Two-dimensional Be³⁺ at 1.5 bohr from a hard wall, in an electric field of 1, odd in x: a lower bound from the local energy, built term by term

An electron moves in the xz plane at distance r from a nucleus of charge 4 fixed at the origin. An electric field of 1 is parallel to z. A hard wall confines it to z ≥ −1.5. E is the lowest level that is odd in x. In atomic units
  H = −∇²/2 + V, with V = z − 4/r.
A large variational calculation gives E ≈ −3.57633 (computed). The task is to prove a lower bound without a basis set.

The configurations are |z| ≤ r with z ≥ −1.5. The lowest state is unique and has no nodes beyond those that its symmetry forces, so it is χ times a function of r and z, where χ = x. As ∇²χ = 0, ∇²(χf) = χΔf, where Δf = ∇²f + 2∇χ·∇f/χ. Then
  |∇r|² = 1, |∇z|² = 1, ∇r·∇z = z/r, Δr = 3/r, Δz = 0.

The local energy of φ = χ exp(−S) is
  W = Hφ/φ = V + ΔS/2 − |∇S|²/2.
For any state ψ of this form, integration by parts gives ⟨ψ|H − W|ψ⟩ = ∫|∇ψ − ψ∇φ/φ|²/2 ≥ 0, so E ≥ inf W (Barta's inequality). Here S must be finite inside the region. It may have cusps, but no kink across a line, which would add a delta function to W. W is concave in the coefficients of S, so optimizing them is a convex problem with one constraint for each configuration, and only a few constraints are active. Adding a multiple of f to S changes W at the rate Δf/2 − ∇S·∇f. It can raise the best bound by at most its coefficient times the sum of these rates, weighted by the active constraints' Lagrange multipliers. Limits are for ε → 0⁺. Where W diverges, the constraint is that its leading coefficient is not negative, and the rates are those of that coefficient. The rates use the printed coefficients. Multipliers and optimized values are only computed. The multipliers add up to 1, apart from those where W diverges, and negligible ones are left out. “Proved” means that W ≥ the bound, with its denominators cleared, was verified rigorously for all configurations by Bernstein subdivision. Proved bounds are rounded down, and the gaps and their percentages come from the bounds and E as printed.

Start with S = αr + βz + γ ln(1.5 + z), for which
  W = (3α − 8)/(2r) − α²/2 + z − γ/(2(1.5 + z)²) − (β + γ/(1.5 + z))²/2 − αz(β + γ/(1.5 + z))/r.
With γ = −0.2, β = 0.46 and α = 2.68, E ≥ −4.24 is proved, which leaves a gap of 0.66 to the computed E.
At the optimum, the active constraints are:
  (1) r = 1/ε + 0.9, z = −0.9 (far away, at 90° to +z): W → −α²/2 − β²/2 − 5βγ/3 − 25γ²/18 − 25γ/18 − 9/10, multiplier 0.41
  (2) r = 1.2, z = −1.2 (along −z): multiplier 0.31
  (3) r = 0.17, z = 0.17 (along +z): multiplier 0.28
Constraint (1) lies on r = 1/ε − z, where
  W → −α²/2 + z − γ/(2(1.5 + z)²) − (β + γ/(1.5 + z))²/2.

Each new term comes from a scan of simple ones, with constants sized from the variational wave function. Every candidate in turn is added, with all the coefficients roughly optimized, and one is picked by how much of the gap it closes, with a penalty for a long Δf. The other candidates shown are sampled afterwards, favouring those that gain, but leaving out any that beat it or nearly tie. Pairs of the candidates shown are tried too, though some may be skipped. A pair is kept only if it looks clearly better than those tried that include the term picked and have no tiny coefficient. The search also tries dropping a term that it added earlier, or changing any constant in it. These tries are reported only when they are adopted.

Round 1. About 45 candidates are tried for a term δf, including these:
  f = z³/(2 + r)³, Δf = 6z/(2 + r)³ − 27z³/(r(2 + r)⁴) + 12z³/(2 + r)⁵.
  f = z²/(2 + r²), Δf = 2/(2 + r²) − 16z²/(2 + r²)² + 8r²z²/(2 + r²)³.
  f = z²/(2 + r)², Δf = 2/(2 + r)² − 14z²/(r(2 + r)³) + 6z²/(2 + r)⁴.
  f = 1/(3 + r − z), Δf = −3/(r(3 + r − z)²) + 4/(3 + r − z)³ − 4z/(r(3 + r − z)³).
With all the coefficients optimized again:
  f | rates at (1), (2), (3) | weighted sum | best δ | bound
  z³/(2 + r)³ | 0, 0.28, 0.0093 | 0.089 | 1.8 | −4.13
  z²/(2 + r²) | 0, −1.6, −0.062 | −0.51 | −1.1 | −3.99
  z²/(2 + r)² | 0, −0.54, −0.10 | −0.20 | −2.4 | −3.97
  1/(3 + r − z) | 0, 0.18, −0.98 | −0.22 | −3.5 | −3.73
Keep 1/(3 + r − z), so that S = αr + βz + γ ln(1.5 + z) + δ/(3 + r − z).
With δ = −3.5, γ = −0.1, β = 0.6 and α = 2.38, E ≥ −3.733 is proved, which leaves a gap of 0.16.
At the optimum, the active constraints are:
  (1) r = 0.49, z = 0.07 (at 82° to +z): multiplier 0.77
  (2) r = 1.14, z = −1.14 (along −z): multiplier 0.17
  (3) r = 1.87, z = −1.04 (at 124° to +z): multiplier 0.06
Constraint (2) lies on r = −z, where
  W = (8 − 3α)/(2z) + z + 3δ/(2z(3 − 2z)²) + 4δ/(3 − 2z)³ − γ/(2(1.5 + z)²) − (α − β − 2δ/(3 − 2z)² − γ/(1.5 + z))²/2.

Round 2. About 45 candidates are tried for a term ηf, including these:
  f = 1/(1 + r − z), Δf = −3/(r(1 + r − z)²) + 4/(1 + r − z)³ − 4z/(r(1 + r − z)³).
  f = z/(0.2 + r²), Δf = 8r²z/(0.2 + r²)³ − 12z/(0.2 + r²)².
  f = r², Δf = 8. It makes ε²W → −2η² at r = 1/ε, z = 0, so η = 0.
  f = z/(2 + r²), Δf = 8r²z/(2 + r²)³ − 12z/(2 + r²)².
With all the coefficients optimized again:
  f | rates at (1), (2), (3) | weighted sum | best η | bound
  1/(1 + r − z) | 0.12, 0.42, 0.22 | 0.18 | 0.18 | −3.702
  z/(0.2 + r²) | −1.8, 0.16, −0.20 | −1.4 | −0.015 | −3.710
  z/(2 + r²) | −0.32, 0.61, 0.019 | −0.14 | −0.53 | −3.680
Keep z/(2 + r²), so that S = αr + βz + γ ln(1.5 + z) + δ/(3 + r − z) + ηz/(2 + r²).
With η = −0.53, δ = −2.7, γ = −0.23, β = 0.89 and α = 2.43, E ≥ −3.685 is proved, which leaves a gap of 0.11.
At the optimum, the active constraints are:
  (1) r = 0.43, z = 0 (at 90° to +z): multiplier 0.46
  (2) r = 1.02, z = −1.02 (along −z): multiplier 0.2
  (3) r = 0.43, z = −0.01 (at 91° to +z): multiplier 0.15
  (4) r = 0.98, z = 0.63 (at 50° to +z): multiplier 0.12
  (5) r = 1/ε + 0.8, z = −0.8 (far away, at 90° to +z): W → −α²/2 − β²/2 − 10βγ/7 − 50γ²/49 − 50γ/49 − 4/5, multiplier 0.07
Constraint (1) lies on z = 0, where
  W = (3α − 8)/(2r) − 2γ/9 − 3δ/(2r(3 + r)²) + 2δ/(3 + r)³ − (α − δ/(3 + r)²)²/2 − (β + 2γ/3 + η/(2 + r²) + δ/(3 + r)²)²/2.

Round 3. Try other constants in the term 1/(3 + r − z), written as 1/(k + r − z):
  k = 0.5: −3.810
  k = 1: −3.748
  k = 10: −3.654
Keep k = 10, so that S = αr + βz + γ ln(1.5 + z) + δ/(10 + r − z) + ηz/(2 + r²).
With η = −0.54, δ = −48, γ = −0.13, β = 1.042 and α = 2.225, E ≥ −3.656 is proved, which leaves a gap of 0.080.
At the optimum, the active constraints are:
  (1) r = 0.534, z = 0.137 (at 75° to +z): multiplier 0.61
  (2) r = 0.7, z = −0.7 (along −z): multiplier 0.31
  (3) r = 4.9, z = −0.9 (at 101° to +z): multiplier 0.05
  (4) r = 0.24, z = 0.24 (along +z): multiplier 0.03
Constraint (4) lies on r = z, where
  W = (300α − 3δ − 800)/(200z) + z − 6ηz/(2 + z²)² + 4ηz³/(2 + z²)³ − γ/(2(1.5 + z)²) − (α + β + η/(2 + z²) − 2ηz²/(2 + z²)² + γ/(1.5 + z))²/2.

Round 4. About 40 candidates are tried for a term ζf, including these:
  f = ln(0.2 + r + z), Δf = 3/(r(0.2 + r + z)) − 2/(0.2 + r + z)² − 2z/(r(0.2 + r + z)²).
  f = ln(2 + r), Δf = 3/(r(2 + r)) − 1/(2 + r)².
  f = 1/(3 + r − z).
  f = ln(0.3 + r), Δf = 3/(r(0.3 + r)) − 1/(0.3 + r)².
  f = 1/(0.2 + r + z), Δf = −3/(r(0.2 + r + z)²) + 4/(0.2 + r + z)³ + 4z/(r(0.2 + r + z)³).
With all the coefficients optimized again:
  f | rates at (1), (2), (3), (4) | weighted sum | best ζ | bound
  ln(0.2 + r + z) | −2.7, 11, −0.56, −3.8 | 1.6 | 0.0053 | −3.650
  ln(2 + r) | −0.057, −0.096, −0.30, 1.4 | −0.038 | −0.57 | −3.640
  1/(3 + r − z) | −0.0507, 0.165, 0.0270, −0.694 | 0.00075 | no gain (meaning under about 1% of what is left to gain)
  ln(0.3 + r) | −0.66, −0.57, −0.40, 4.4 | −0.47 | −0.021 | −3.647
  1/(0.2 + r + z) | 5.0, −54, 0.14, 12 | −13 | −0.0011 | −3.648
Keep ln(2 + r), so that S = αr + βz + γ ln(1.5 + z) + δ/(10 + r − z) + ηz/(2 + r²) + ζ ln(2 + r).
With ζ = −0.6, η = −0.35, δ = −76, γ = −0.17, β = 1.224 and α = 2.208, E ≥ −3.642 is proved, which leaves a gap of 0.066.
At the optimum, the active constraints are:
  (1) r = 0.48, z = −0.04 (at 95° to +z): multiplier 0.46
  (2) r = 0.91, z = 0.23 (at 75° to +z): multiplier 0.31
  (3) r = 1, z = −1 (along −z): multiplier 0.18
  (4) r = 3.8, z = −0.8 (at 102° to +z): multiplier 0.03
  (5) r = 0.07, z = 0.07 (along +z): multiplier 0.02

Round 5. About 35 candidates are tried for a term κf, including these:
  f = ln(0.2 + r² − z²), Δf = 6/(0.2 + r² − z²) − 4r²/(0.2 + r² − z²)² + 4z²/(0.2 + r² − z²)².
  f = z/(1 + r), Δf = 2z/(1 + r)³ − 5z/(r(1 + r)²).
  f = z³/(2 + r)², Δf = 6z/(2 + r)² − 18z³/(r(2 + r)³) + 6z³/(2 + r)⁴.
  f = z/(0.3 + r), Δf = 2z/(0.3 + r)³ − 5z/(r(0.3 + r)²).
  f = 1/(0.2 + r + z).
  f = z²/(1 + r)², Δf = 2/(1 + r)² − 14z²/(r(1 + r)³) + 6z²/(1 + r)⁴.
With all the coefficients optimized again:
  f | rates at (1), (2), (3), (4), (5) | weighted sum | best κ | bound
  ln(0.2 + r² − z²) | −1.4, −3.2, 15, −1.2, 15 | 1.3 | 0.0028 | −3.638
  z/(1 + r) | 0.00568, −0.497, 1.05, −0.0833, −4.62 | −0.057 | −0.026 | −3.640
  z³/(2 + r)² | −0.019, 0.061, 0.54, −0.084, 0.035 | 0.11 | 0.22 | −3.626
  z/(0.3 + r) | 0.030, −0.70, 1.4, −0.11, −23 | −0.41 | −0.0033 | −3.640
  1/(0.2 + r + z) | 5.9, 2.2, −38, 0.25, −34 | −4.1 | −0.0010 | −3.638
  z²/(1 + r)² | 0.45, 0.14, −0.99, 0.069, 0.16 | 0.077 | 0.024 | −3.639
Keep z³/(2 + r)², so that S = αr + βz + γ ln(1.5 + z) + δ/(10 + r − z) + ηz/(2 + r²) + ζ ln(2 + r) + κz³/(2 + r)².
With κ = 0.2, ζ = −0.7, η = −0.2, δ = −81, γ = −0.238, β = 1.245 and α = 2.207, E ≥ −3.627 is proved, which leaves a gap of 0.051.

In all, S = 2.207r + 1.245z − 0.238 ln(1.5 + z) − 81/(10 + r − z) − 0.2z/(2 + r²) − 0.7 ln(2 + r) + 0.2z³/(2 + r)²
gives E ≥ −3.627. The gap is 7.6% of the first one. Optimized, all the terms give −3.626, and leaving out one that was added earlier would give:
  without 1/(10 + r − z): −3.740
  without z/(2 + r²): −3.628
  without ln(2 + r): −3.646